Temple's inequality for Rydberg atoms with blockade on two triangles that share a side

The bonds ⟨ij⟩ are 1–2, 1–3, 2–3, 2–4, 3–4. Each atom is 0 or 1 (excited, at energy δ), and bonded atoms are never both excited. Each allowed flip has amplitude −g. Enclose the lowest eigenvalue E₀ for
  (a) g = 1 on sites 1, 4 and 3 elsewhere; δ = 1 on sites 1, 4 and −2 elsewhere
  (b) g = 1; δ = 1
  (c) g = 1; δ = 2
  (d) g = 1 on sites 1, 4 and 2 elsewhere; δ = 4

Bounds on energies and overlaps are rounded outwards (lower ones down, upper ones up). Percentages come from the rounded numbers as printed.

(a) No off-diagonal element is positive, so by Perron–Frobenius some ground state is nonnegative and has every symmetry. Up to the site permutations (1 4) and (2 3), the amplitudes (with their weights) are ψ₁ on 0000 (1), ψ₂ on 1000 (2), ψ₃ on 0100 (2), ψ₄ on 1001 (1). The weight w counts the configurations that share an amplitude. H is symmetric for the squared norm Σ wψ², and ⟨H⟩ = Σ wψ(Hψ)/Σ wψ². On the amplitudes, H acts as
  (Hψ)₁ = −2ψ₂ − 6ψ₃
  (Hψ)₂ = −ψ₁ + ψ₂ − ψ₄
  (Hψ)₃ = −3ψ₁ − 2ψ₃
  (Hψ)₄ = −2ψ₂ + 2ψ₄

Delete row and column 3. What is left maps (5, 3, 2) to (−6, −4, −2), so none of its levels is below the smallest entry-by-entry ratio of the second vector to the first (Barta). By interlacing, the second level of these equations is at least β = −4/3. Then ⟨(H − E₀)(H − β)⟩ ≥ 0 gives E₀ ≥ ⟨H⟩ − σ²/(β − ⟨H⟩), for a state of variance σ² with ⟨H⟩ < β (Temple), while E₀ ≤ ⟨H⟩.

ψ = (4, 1, 3, 0) has Hψ = (−20, −3, −18, −2), and
  ⟨ψ|ψ⟩ = 16 + 2 + 18 = 36
  ⟨ψ|Hψ⟩ = −80 − 6 − 108 = −194
  ⟨Hψ|Hψ⟩ = 400 + 18 + 648 + 4 = 1070
So ⟨H⟩ = −194/36 = −97/18 ≤ −5.3888 and σ² = 1070/36 − (194/36)² ≈ 0.6821. In terms of the three sums, Temple's bound is (β⟨ψ|Hψ⟩ − ⟨Hψ|Hψ⟩)/(β⟨ψ|ψ⟩ − ⟨ψ|Hψ⟩), so E₀ ≥ [−(4/3)·(−194) − 1070]/[−(4/3)·36 + 194] = −1217/219 ≥ −5.5571.

ψ = (16, 3, 14, 1) has Hψ = (−90, −14, −76, −4), and
  ⟨ψ|ψ⟩ = 256 + 18 + 392 + 1 = 667
  ⟨ψ|Hψ⟩ = −1440 − 84 − 2128 − 4 = −3656
  ⟨Hψ|Hψ⟩ = 8100 + 392 + 11552 + 16 = 20060
So ⟨H⟩ = −3656/667 ≤ −5.4812 and σ² = 20060/667 − (3656/667)² ≈ 0.0308. Then E₀ ≥ [−(4/3)·(−3656) − 20060]/[−(4/3)·667 + 3656] ≥ −5.4887. This state's squared overlap with the ground state is at least (β − ⟨H⟩)/(β − E₀) (Eckart), and so by the lower bound at least 0.998.

Hence −5.4887 ≤ E₀ ≤ −5.4812, a gap of 0.22% of the trial energy's depth below the best unsymmetrized configuration (at −2). Numerically (uncertified) E₀ ≈ −5.48565, so the upper bound has 59% of the slack.

(b) Now
  (Hψ)₁ = −2ψ₂ − 2ψ₃
  (Hψ)₂ = −ψ₁ + ψ₂ − ψ₄
  (Hψ)₃ = −ψ₁ + ψ₃
  (Hψ)₄ = −2ψ₂ + 2ψ₄

Delete row and column 1. What is left maps (1, 1, 1) to (0, 1, 0), so β = 0.

ψ = (4, 2, 1, 1) has Hψ = (−6, −3, −3, −2), and
  ⟨ψ|ψ⟩ = 16 + 8 + 2 + 1 = 27
  ⟨ψ|Hψ⟩ = −24 − 12 − 6 − 2 = −44
  ⟨Hψ|Hψ⟩ = 36 + 18 + 18 + 4 = 76
So ⟨H⟩ = −44/27 ≤ −1.6296 and σ² = 76/27 − (44/27)² ≈ 0.1591. Then E₀ ≥ [−76]/[44] = −19/11 ≥ −1.7273.

ψ = (13, 6, 5, 3) has Hψ = (−22, −10, −8, −6), and
  ⟨ψ|ψ⟩ = 169 + 72 + 50 + 9 = 300
  ⟨ψ|Hψ⟩ = −286 − 120 − 80 − 18 = −504
  ⟨Hψ|Hψ⟩ = 484 + 200 + 128 + 36 = 848
So ⟨H⟩ = −504/300 = −1.68 and σ² = 848/300 − (504/300)² ≈ 0.0043. Then E₀ ≥ [−848]/[504] = −106/63 ≥ −1.6826. This state's squared overlap with the ground state is at least 0.998.

Hence −1.6826 ≤ E₀ ≤ −1.68, a gap of 0.15% of the trial energy's depth below the best unsymmetrized configuration (at 0). Numerically E₀ ≈ −1.68133, so the upper bound has 51% of the slack.

(c) Now
  (Hψ)₁ = −2ψ₂ − 2ψ₃
  (Hψ)₂ = −ψ₁ + 2ψ₂ − ψ₄
  (Hψ)₃ = −ψ₁ + 2ψ₃
  (Hψ)₄ = −2ψ₂ + 4ψ₄

Delete row and column 1. What is left maps (4, 1, 3) to (5, 2, 4), so β = 5/4.

ψ = (3, 1, 1, 0) has Hψ = (−4, −1, −1, −2), and
  ⟨ψ|ψ⟩ = 9 + 2 + 2 = 13
  ⟨ψ|Hψ⟩ = −12 − 2 − 2 = −16
  ⟨Hψ|Hψ⟩ = 16 + 2 + 2 + 4 = 24
So ⟨H⟩ = −16/13 ≤ −1.2307 and σ² = 24/13 − (16/13)² ≈ 0.3314. Then E₀ ≥ [(5/4)·(−16) − 24]/[(5/4)·13 + 16] = −176/129 ≥ −1.3644.

ψ = (14, 5, 4, 2) has Hψ = (−18, −6, −6, −2), and
  ⟨ψ|ψ⟩ = 196 + 50 + 32 + 4 = 282
  ⟨ψ|Hψ⟩ = −252 − 60 − 48 − 4 = −364
  ⟨Hψ|Hψ⟩ = 324 + 72 + 72 + 4 = 472
So ⟨H⟩ = −364/282 = −182/141 ≤ −1.2907 and σ² = 472/282 − (364/282)² ≈ 0.0076. Then E₀ ≥ [(5/4)·(−364) − 472]/[(5/4)·282 + 364] = −1854/1433 ≥ −1.2938. This state's squared overlap with the ground state is at least 0.998.

Hence −1.2938 ≤ E₀ ≤ −1.2907, a gap of 0.24% of the trial energy's depth below the best unsymmetrized configuration (at 0). Numerically E₀ ≈ −1.29329, so the upper bound has 84% of the slack.

(d) Now
  (Hψ)₁ = −2ψ₂ − 4ψ₃
  (Hψ)₂ = −ψ₁ + 4ψ₂ − ψ₄
  (Hψ)₃ = −2ψ₁ + 4ψ₃
  (Hψ)₄ = −2ψ₂ + 8ψ₄

Delete row and column 1. What is left maps (2, 1, 1) to (7, 4, 4), so β = 7/2.

ψ = (4, 1, 1, 0) has Hψ = (−6, 0, −4, −2), and
  ⟨ψ|ψ⟩ = 16 + 2 + 2 = 20
  ⟨ψ|Hψ⟩ = −24 − 8 = −32
  ⟨Hψ|Hψ⟩ = 36 + 32 + 4 = 72
So ⟨H⟩ = −32/20 = −8/5 = −1.6 and σ² = 72/20 − (32/20)² = 1.04. Then E₀ ≥ [(7/2)·(−32) − 72]/[(7/2)·20 + 32] = −92/51 ≥ −1.8040.

ψ = (15, 3, 5, 1) has Hψ = (−26, −4, −10, 2), and
  ⟨ψ|ψ⟩ = 225 + 18 + 50 + 1 = 294
  ⟨ψ|Hψ⟩ = −390 − 24 − 100 + 2 = −512
  ⟨Hψ|Hψ⟩ = 676 + 32 + 200 + 4 = 912
So ⟨H⟩ = −512/294 = −256/147 ≤ −1.7414 and σ² = 912/294 − (512/294)² ≈ 0.0692. Then E₀ ≥ [(7/2)·(−512) − 912]/[(7/2)·294 + 512] = −2704/1541 ≥ −1.7548. This state's squared overlap with the ground state is at least 0.997.

Hence −1.7548 ≤ E₀ ≤ −1.7414, a gap of 0.77% of the trial energy's depth below the best unsymmetrized configuration (at 0). Numerically E₀ ≈ −1.7515, so the upper bound has 75% of the slack.